Self-gravitating matter in 2D: 13 fermions (10 up, 3 down)

In the 2D continuum, with ħ = G = m = 1, 13 fermions (10 up, 3 down) have H = Σ pᵢ²/2 − Σ 1/rᵢⱼ, with 78 pairs. Bound the lowest energy E at zero total momentum.

Final and intermediate bounds are rounded outwards (lower ones down, upper ones up). Gaps come from the printed bounds.

1. Pairs. Since Σ pᵢ² = Σ (pᵢ − pⱼ)²/13, H is 2/13 of a sum over pairs of −∇² − 13/(2r), whose lowest even and odd levels are −169/4 and −169/36. Ignoring the Pauli principle, E ≥ −12·(169/4) = −507.
The swaps of internal states sum to at least the total content (column − row) of the Young diagram with rows 10, 3, which is 45 + 0 = 45. So on average at least 123/2 pairs are odd in space, and E ≥ −(2/13)((33/2)(169/4) + (123/2)(169/36)) = −455/3 ≥ −151.67.

2. Each particle as a nucleus. Following Lévy-Leblond, H = Σᵢ Σⱼ (pⱼ²/24 − 1/(2rᵢⱼ)) over j ≠ i. For each i the other 12 are independent fermions with levels −3/(2n²), where n = 1/2, 3/2, 5/2, … has 1, 3, 5, … orbitals.
For ten choices of i they fill the shells as 2, 5, 5, and Σ 1/n² = 2/(1/4) + 5/(9/4) + 5/(25/4) = 496/45.
For three choices of i they fill the shells as 2, 4, 5, 1, and Σ 1/n² = 2/(1/4) + 4/(9/4) + 5/(25/4) + 1/(49/4) = 23504/2205.
So E ≥ −(3/2)·(10·(496/45) + 3·(23504/2205)) ≥ −213.31.

3. A determinant. Fill the unit oscillator's orbitals, labelled by right and left circular quanta: (0,0) (1,0) (0,1) (2,0) (1,1) (0,2) (3,0) (2,1) (1,2) (0,3) for spin up; (0,0) (1,0) (0,1) for spin down. The pair distribution follows from the form factors ⟨a|e^(ik·r)|b⟩, quoted without e^(−x/2), where x = k²/2. Each mode contributes the Laguerre polynomial Lₙ(y) on the diagonal, and the squared modulus (m!/n!)y^(n−m)[Lₘ^(n−m)(y)]² between m < n quanta, with y = x/2.
The diagonal form factors sum to 13 − 11x + 5x²/2 − x³/6, whose square is 169 − 286x + 186x² − 178x³/3 + 119x⁴/12 − 5x⁵/6 + x⁶/36.
Exchange removes the sum of all squared moduli, 10 + 10x² − 5x³ + 25x⁴/12 − x⁵/3 + x⁶/36 (spin up) and 3 + x² (spin down).
Halving the rest, Σ⟨e^(ik·rᵢⱼ)⟩ = (78 − 143x + 175x²/2 − 163x³/6 + 47x⁴/12 − x⁵/4)e^(−x). By Fourier transformation, xʲe^(−x) adds to ⟨rˢ⟩ the Gaussian's value times (−s/2)(1 − s/2)…(j − 1 − s/2).
In Σ⟨1/rᵢⱼ⟩ the powers of x count as 1, 1/2, 3/4, 15/8, … times √(π/2), which gives (78 − 143/2 + 525/8 − 815/16 + 1645/64 − 945/128)·√(π/2) ≥ 49.515.
No particle can lose a quantum, so the centre of mass is in its ground state, and the relative motion has the oscillator energy 22 + 12 = 34, half of it kinetic.
The best dilation gives E ≤ −49.515²/68 ≤ −36.05. Jensen's inequality with Σ⟨rᵢⱼ²⟩ = 442 would have given only −78³/(442·68) ≤ −15.78.

Result: −151.67 ≤ E ≤ −36.05. Relative to the trial state's total binding, 36.05, the gaps are 1306% (pairs), 321% (even and odd pairs) and 492% (Lévy-Leblond). As bosons in one Gaussian, the 13 would reach −(78·√(π/2))²/24 ≤ −398.19, so the Pauli principle costs at least 246.52.

Second case. With ħ = G = m = 1, 13 fermions (9 up, 4 down) have H = Σ pᵢ²/2 − Σ 1/rᵢⱼ, with 78 pairs.

1. Pairs. Since Σ pᵢ² = Σ (pᵢ − pⱼ)²/13, H is 2/13 of a sum over pairs of −∇² − 13/(2r), whose lowest even and odd levels are −169/4 and −169/36. Ignoring the Pauli principle, E ≥ −12·(169/4) = −507.
The swaps of internal states sum to at least the total content (column − row) of the Young diagram with rows 9, 4, which is 36 + 2 = 38. So on average at least 58 pairs are odd in space, and E ≥ −(2/13)(20·(169/4) + 58·(169/36)) = −1547/9 ≥ −171.89.

2. Each particle as a nucleus. Following Lévy-Leblond, H = Σᵢ Σⱼ (pⱼ²/24 − 1/(2rᵢⱼ)) over j ≠ i. For each i the other 12 are independent fermions with levels −3/(2n²), where n = 1/2, 3/2, 5/2, … has 1, 3, 5, … orbitals.
For nine choices of i they fill the shells as 2, 6, 4, and Σ 1/n² = 2/(1/4) + 6/(9/4) + 4/(25/4) = 848/75.
For four choices of i they fill the shells as 2, 5, 5, and Σ 1/n² = 2/(1/4) + 5/(9/4) + 5/(25/4) = 496/45.
So E ≥ −(3/2)·(9·(848/75) + 4·(496/45)) = −16408/75 ≥ −218.78.

3. A determinant. Fill the unit oscillator's orbitals, labelled by right and left circular quanta: (0,0) (1,0) (0,1) (2,0) (1,1) (0,2) (3,0) (2,1) (1,2) for spin up; (0,0) (1,0) (0,1) (1,1) for spin down.
The diagonal form factors sum to 13 − 21x/2 + 19x²/8 − 7x³/48, whose square is 169 − 273x + 172x² − 161x³/3 + 557x⁴/64 − 133x⁵/192 + 49x⁶/2304.
Exchange removes the sum of all squared moduli, 9 + 31x²/4 − 7x³/2 + 287x⁴/192 − 47x⁵/192 + 49x⁶/2304 (spin up) and 4 + x² + x⁴/16 (spin down).
Halving the rest, Σ⟨e^(ik·rᵢⱼ)⟩ = (78 − 273x/2 + 653x²/8 − 301x³/12 + 343x⁴/96 − 43x⁵/192)e^(−x).
In Σ⟨1/rᵢⱼ⟩ the powers of x count as 1, 1/2, 3/4, 15/8, … times √(π/2), which gives (78 − 273/4 + 1959/32 − 1505/32 + 12005/512 − 13545/2048)·√(π/2) ≥ 51.098.
No particle can lose a quantum, so the centre of mass is in its ground state, and the relative motion has the oscillator energy 21 + 12 = 33, half of it kinetic.
The best dilation gives E ≤ −51.098²/66 ≤ −39.56. Jensen's inequality with Σ⟨rᵢⱼ²⟩ = 429 would have given only −78³/(429·66) ≤ −16.76.

Result: −171.89 ≤ E ≤ −39.56. Relative to the trial state's total binding, 39.56, the gaps are 1182% (pairs), 335% (even and odd pairs) and 453% (Lévy-Leblond). As bosons in one Gaussian, the 13 would reach −(78·√(π/2))²/24 ≤ −398.19, so the Pauli principle costs at least 226.3.

Third case. With ħ = G = m = 1, 13 fermions (8 up, 5 down) have H = Σ pᵢ²/2 − Σ 1/rᵢⱼ, with 78 pairs.

1. Pairs. Since Σ pᵢ² = Σ (pᵢ − pⱼ)²/13, H is 2/13 of a sum over pairs of −∇² − 13/(2r), whose lowest even and odd levels are −169/4 and −169/36. Ignoring the Pauli principle, E ≥ −12·(169/4) = −507.
The swaps of internal states sum to at least the total content (column − row) of the Young diagram with rows 8, 5, which is 28 + 5 = 33. So on average at least 111/2 pairs are odd in space, and E ≥ −(2/13)((45/2)(169/4) + (111/2)(169/36)) = −559/3 ≥ −186.34.

2. Each particle as a nucleus. Following Lévy-Leblond, H = Σᵢ Σⱼ (pⱼ²/24 − 1/(2rᵢⱼ)) over j ≠ i. For each i the other 12 are independent fermions with levels −3/(2n²), where n = 1/2, 3/2, 5/2, … has 1, 3, 5, … orbitals.
For 13 choices of i they fill the shells as 2, 6, 4, and Σ 1/n² = 2/(1/4) + 6/(9/4) + 4/(25/4) = 848/75.
So E ≥ −(3/2)·(13·(848/75)) = −220.48.

3. A determinant. Fill the unit oscillator's orbitals, labelled by right and left circular quanta: (0,0) (1,0) (0,1) (2,0) (1,1) (0,2) (2,1) (1,2) for spin up; (0,0) (1,0) (0,1) (2,0) (1,1) for spin down.
The diagonal form factors sum to 13 − 10x + 17x²/8 − x³/8, whose square is 169 − 260x + 621x²/4 − 183x³/4 + 449x⁴/64 − 17x⁵/32 + x⁶/64.
Exchange removes the sum of all squared moduli, 8 + 11x²/2 − 2x³ + 29x⁴/32 − 5x⁵/32 + x⁶/64 (spin up) and 5 + 5x²/2 − x³/2 + 9x⁴/64 (spin down).
Halving the rest, Σ⟨e^(ik·rᵢⱼ)⟩ = (78 − 130x + 589x²/8 − 173x³/8 + 191x⁴/64 − 3x⁵/16)e^(−x).
In Σ⟨1/rᵢⱼ⟩ the powers of x count as 1, 1/2, 3/4, 15/8, … times √(π/2), which gives (78 − 65 + 1767/32 − 2595/64 + 20055/1024 − 2835/512)·√(π/2) ≥ 52.287.
No particle can lose a quantum, so the centre of mass is in its ground state, and the relative motion has the oscillator energy 20 + 12 = 32, half of it kinetic.
The best dilation gives E ≤ −52.287²/64 ≤ −42.71. Jensen's inequality with Σ⟨rᵢⱼ²⟩ = 416 would have given only −78³/(416·64) ≤ −17.82.

Result: −186.34 ≤ E ≤ −42.71. Relative to the trial state's total binding, 42.71, the gaps are 1087% (pairs), 336% (even and odd pairs) and 416% (Lévy-Leblond). As bosons in one Gaussian, the 13 would reach −(78·√(π/2))²/24 ≤ −398.19, so the Pauli principle costs at least 211.85.